BC¹⁰⁺ at a bond length of 0.8: bounding the mean inverse distance from the nucleus of charge 5 from both sides by a moment bootstrap

An electron moves around two fixed nuclei on the z axis: A, of charge 6, at z = −0.4, and B, of charge 5, at z = 0.4. Its distances are a from A and b from B. E is the ground-state energy. In atomic units, without the constant Coulomb energy between A and B,
  H = −∇²/2 + V, with V = −6/a − 5/b.
Take it as known from a trial state that E ≤ −24.4869. The trial state's other means are not bounds, however. The task is to bound the mean inverse distance from the nucleus of charge 5 in the exact state, without a basis set.

The configurations are |a − b| ≤ 0.8 ≤ a + b. Let c = (a² + b² − 0.64)/(2ab), the cosine of the angle between the directions to A and B. The lowest state is unique and has no nodes, so it is a function of a and b. With Δ = ∇²,
  |∇a|² = 1, |∇b|² = 1, ∇a·∇b = c, Δa = 2/a, Δb = 2/b.
The quantity to bound is the mean of O = 1/b. In the trial state, which comes from a large variational calculation, this mean is about 1.46 (computed).

Let ψ be the lowest state, ⟨X⟩ the mean of X with weight |ψ|², and g = ∇ ln ψ. For any function f, ⟨f(H − E)⟩ = 0, which after integrating by parts reads
  ⟨f|g|²/2 + f(V − E) − Δf/4⟩ = 0.
For any vector field Y, integrating by parts gives
  ⟨Y·g + div Y/2⟩ = 0,
where div(h∇v) = ∇h·∇v + hΔv. Here Y and ∇f must stay bounded near the charges, have no jumps, and grow at most like a power, so that no boundary term is left. The bootstrap keeps a few of these identities, forgets that they come from a wave function, and allows any probability distribution of the configuration and of g that satisfies them. The bound is the most extreme mean of any allowed distribution. An identity that this distribution already satisfies can't improve it alone. One that it violates may not either, if other distributions tie with it. To prove a bound, add the identities with multipliers, so that f and Y become sums. Completing the square in g gives
  ⟨f(V − E) − Δf/4 + div Y/2 − |Y|²/(2f)⟩ ≤ 0, provided that f ≥ 0.
As f ≥ 0, this stays true with E raised to −24.4869. Call the function in these brackets U. Then if O + U ≥ C everywhere, ⟨O⟩ ≥ C, and if O − U ≤ C everywhere, ⟨O⟩ ≤ C. “Proved” means that this was verified rigorously for all configurations by Bernstein subdivision. Proved bounds are rounded outwards. Limits are for ε → 0⁺, and a vanishing probability can still add to a mean that is large there. The distributions are rounded, so they meet even the kept identities only to within about 3% of their terms.

Each round scans a list of 26 simple identities for single additions, taking each f with its matching Y. It also looks for groups, by adding all the identities up to some degree and, if they gain, dropping the least useful in turn. It sets aside additions that gain too little, are numerically doubtful, or would bring more than 6 new identities or 14 in all. Of the rest it keeps the one with the largest estimate of ln(old gap/new gap)/(n + 1), even if another has a better bound. Here n is the number of identities added, and the gap is to the trial state's mean of O. Any other additions shown are picked afterwards, and only if their bounds are worse and don't nearly tie. The tests on the distributions also come afterwards, and play no part in the choice.

First the lower bound. Start with (1), (2) and (3):
  (1) f = 1: ⟨|g|²⟩/2 − 6⟨1/a⟩ − 5⟨1/b⟩ − E = 0.
  (2) Y = ∇a: ⟨∇a·g⟩ + ⟨1/a⟩ = 0.
  (3) Y = ∇b: ⟨∇b·g⟩ + ⟨1/b⟩ = 0.
With f = 0.2 and Y = 1.2∇a, ⟨O⟩ ≥ 1.297 is proved.
The allowed distribution with the smallest ⟨O⟩ is about this one (computed), which no wave function has:
  probability 0.368 at a = 0.2, b = 1 (on the axis, on the side of A), with g = −6∇a
  probability 0.32 at a = 0.1, b = 0.7 (between A and B, on the side of A), with g = −6∇a
  probability 0.28 at a = 0.3, b = 0.9 (on the side of A), with g = −6∇a
  probability 0.032 at a = 1, b = 0.2 (on the axis, on the side of B), with g = −6∇a

Round 1. Some of the candidate identities, tested on this distribution with E = −24.4869:
  (4) f = a: ⟨a|g|²⟩/2 − ⟨1/a⟩/2 − 6 − 5⟨a/b⟩ − E⟨a⟩ = 0.
    Here the left side is 3.99 − 3.00 − 6.00 − 1.86 + 5.43 ≈ −1.44.
  (5) Y = a∇a: ⟨a∇a·g⟩ + 3/2 = 0.
    Here the left side is −1.33 + 1.50 ≈ 0.17.
  (6) Y = a∇b: ⟨a∇b·g⟩ + ⟨a/b⟩ + ⟨c⟩/2 = 0.
    Here the left side is −0.684 + 0.373 + 0.107 ≈ −0.204.
  (7) f = b: ⟨b|g|²⟩/2 − ⟨1/b⟩/2 − 5 − 6⟨b/a⟩ − E⟨b⟩ = 0.
    Here the left side is 15.3 − 0.6 − 5.0 − 29.6 + 20.8 ≈ 0.9.
  (8) Y = b∇a: ⟨b∇a·g⟩ + ⟨b/a⟩ + ⟨c⟩/2 = 0.
    Here the left side is −5.10 + 4.93 + 0.11 ≈ −0.06.
  (9) Y = b∇b: ⟨b∇b·g⟩ + 3/2 = 0.
    Here the left side is −1.63 + 1.50 ≈ −0.13.
Adding identities to those kept so far would give (computed):
  (4), (5) and (6): no gain (meaning under about 1% of what is left to gain)
  (7), (8) and (9): no gain
  (5), (7) and (8): ⟨O⟩ ≥ 1.346
Keep (5), (7) and (8). Leaving one of them out would give, for example (computed):
  (5) and (7) alone: no gain
  (7) and (8) alone: no gain
With f = 0.1916 + 0.425b and Y = (0.79 − 0.05a + 3b)∇a + 0.324∇b, ⟨O⟩ ≥ 1.342 is proved.
One more round was tried, but did not end in a better proved bound.

Now the upper bound. Start with (1), (2) and (3).
With f = 0.116 and Y = 0.7∇a + 1.6∇b, ⟨O⟩ ≤ 20 is proved.
The allowed distribution with the largest ⟨O⟩ is about this one (computed), which no wave function has:
  probability 1 at a = 0.2, b = 1 (on the axis, on the side of A), with g = −6.03∇a − 13.8∇b
  probability 18ε at a = 0.8 + ε, b = ε (at B), with g = −6.03∇a − 13.8∇b
  probability 14ε at a = ε, b = 0.8 + ε (at A), with g = −6.03∇a − 13.8∇b

Round 1. Some of the candidate identities, tested on this distribution with E = −24.4869:
  (4) as above.
    Here the left side is 39.3 − 9.5 − 6.0 − 73.0 + 4.9 ≈ −44.3.
  (5) as above.
    Here the left side is −3.97 + 1.50 ≈ −2.47.
  (6) as above.
    Here the left side is −4.0 + 14.6 + 0.5 ≈ 11.1.
  (10) f = a²: ⟨a²|g|²⟩/2 − 3/2 − 5⟨a²/b⟩ − 6⟨a⟩ − E⟨a²⟩ = 0.
    Here the left side is 7.9 − 1.5 − 57.8 − 1.2 + 1.0 ≈ −51.6.
  (11) Y = a²∇a: ⟨a²∇a·g⟩ + 2⟨a⟩ = 0.
    Here the left side is −0.793 + 0.400 ≈ −0.393.
  (7) as above.
    Here the left side is 197 − 10 − 5 − 97 + 24 ≈ 109.
  (8) as above.
    Here the left side is −19.8 + 16.2 + 0.5 ≈ −3.1.
  (9) as above.
    Here the left side is −19.8 + 1.5 ≈ −18.3.
  (12) Y = a²∇b: ⟨a²∇b·g⟩ + ⟨a²/b⟩ + ⟨ac⟩ = 0.
    Here the left side is −0.8 + 11.6 + 0.2 ≈ 11.0.
Adding identities to those kept so far would give (computed):
  (4), (5) and (6): ⟨O⟩ ≤ 4.8
  (7), (8) and (9): ⟨O⟩ ≤ 6.2
  (10), (11) and (12): ⟨O⟩ ≤ 3.7
Keep (10), (11) and (12). Leaving one of them out would give, for example (computed):
  (10) and (11) alone: no gain
With f = 0.114 + 1.715a² and Y = (1.03 + a²)∇a + (0.02 + 11a²)∇b, ⟨O⟩ ≤ 3.8 is proved.

Round 2. Adding identities to those kept so far would give (computed):
  (4) and (7): ⟨O⟩ ≤ 2.59
  (7), (8) and (9): ⟨O⟩ ≤ 3.02
  (5): ⟨O⟩ ≤ 3.14
Keep (4) and (7). Leaving one of them out would give, for example (computed):
  (4) alone: ⟨O⟩ ≤ 3.13
  (7) alone: ⟨O⟩ ≤ 3.09
With f = 0.19 − 0.2a + 0.06b + 1.46a² and Y = (1.35 + 0.7a²)∇a + (0.1 + 9a²)∇b, ⟨O⟩ ≤ 2.64 is proved.
The allowed distribution with the largest ⟨O⟩ is about this one (computed), which no wave function has:
  probability 0.583 at a = 0.165, b = 0.731 (on the side of A), with g = −5.69∇a − 1.4∇b
  probability 0.18 at a = 0.813, b = 0.181 (on the side of B), with g = −1.8∇a − 6.03∇b
  probability 0.17 at a = 0.36, b = 1.16 (on the axis, on the side of A), with g = −3.82∇a − 3.36∇b
  probability 0.067 at a = 0.817, b = 0.154 (on the side of B), with g = −1.8∇a − 6.04∇b
  probability 0.59ε at a = ε, b = 0.8 + ε (at A), with g = −5.67∇a − 0.42∇b
  probability 0.21ε at a = 0.8 + ε, b = ε (at B), with g = −1.86∇a − 6.08∇b

Round 3. Some of the candidate identities, tested on this distribution with E = −24.4869:
  (13) Y = b²∇b: ⟨b²∇b·g⟩ + 2⟨b⟩ = 0.
    Here the left side is −1.55 + 1.33 ≈ −0.22.
  (6) as above.
    Here the left side is −1.68 + 1.52 + 0.01 ≈ −0.15.
  (14) Y = ab∇b: ⟨ab∇b·g⟩ + 3⟨a⟩/2 + ⟨bc⟩/2 = 0.
    Here the left side is −0.701 + 0.538 + 0.033 ≈ −0.130.
  (15) f = ab: ⟨ab|g|²⟩/2 − ⟨a/b⟩/2 − ⟨b/a⟩/2 − 5⟨a⟩ − 6⟨b⟩ − ⟨c⟩/2 − E⟨ab⟩ = 0.
    Here the left side is 3.62 − 0.76 − 1.83 − 1.79 − 4.00 − 0.01 + 4.32 ≈ −0.45.
  (5) as above.
    Here the left side is −1.53 + 1.50 ≈ −0.03.
Adding identities to those kept so far would give (computed):
  (13): no gain
  (6), (14) and (15): ⟨O⟩ ≤ 2.21
  (5): no gain
Keep (6), (14) and (15). Leaving one of them out would give, for example (computed):
  (6) and (14) alone: ⟨O⟩ ≤ 2.45
  (6) and (15) alone: ⟨O⟩ ≤ 2.49
With f = 0.2595 + 0.44a − 0.008b + 0.76a² − 0.7ab and Y = (1.46 + 0.2a²)∇a + (0.23 + 3.5a + 5a² − 5ab)∇b, ⟨O⟩ ≤ 2.25 is proved.
One more round was tried, but did not end in a better proved bound.

Together, 1.342 ≤ ⟨O⟩ ≤ 2.25.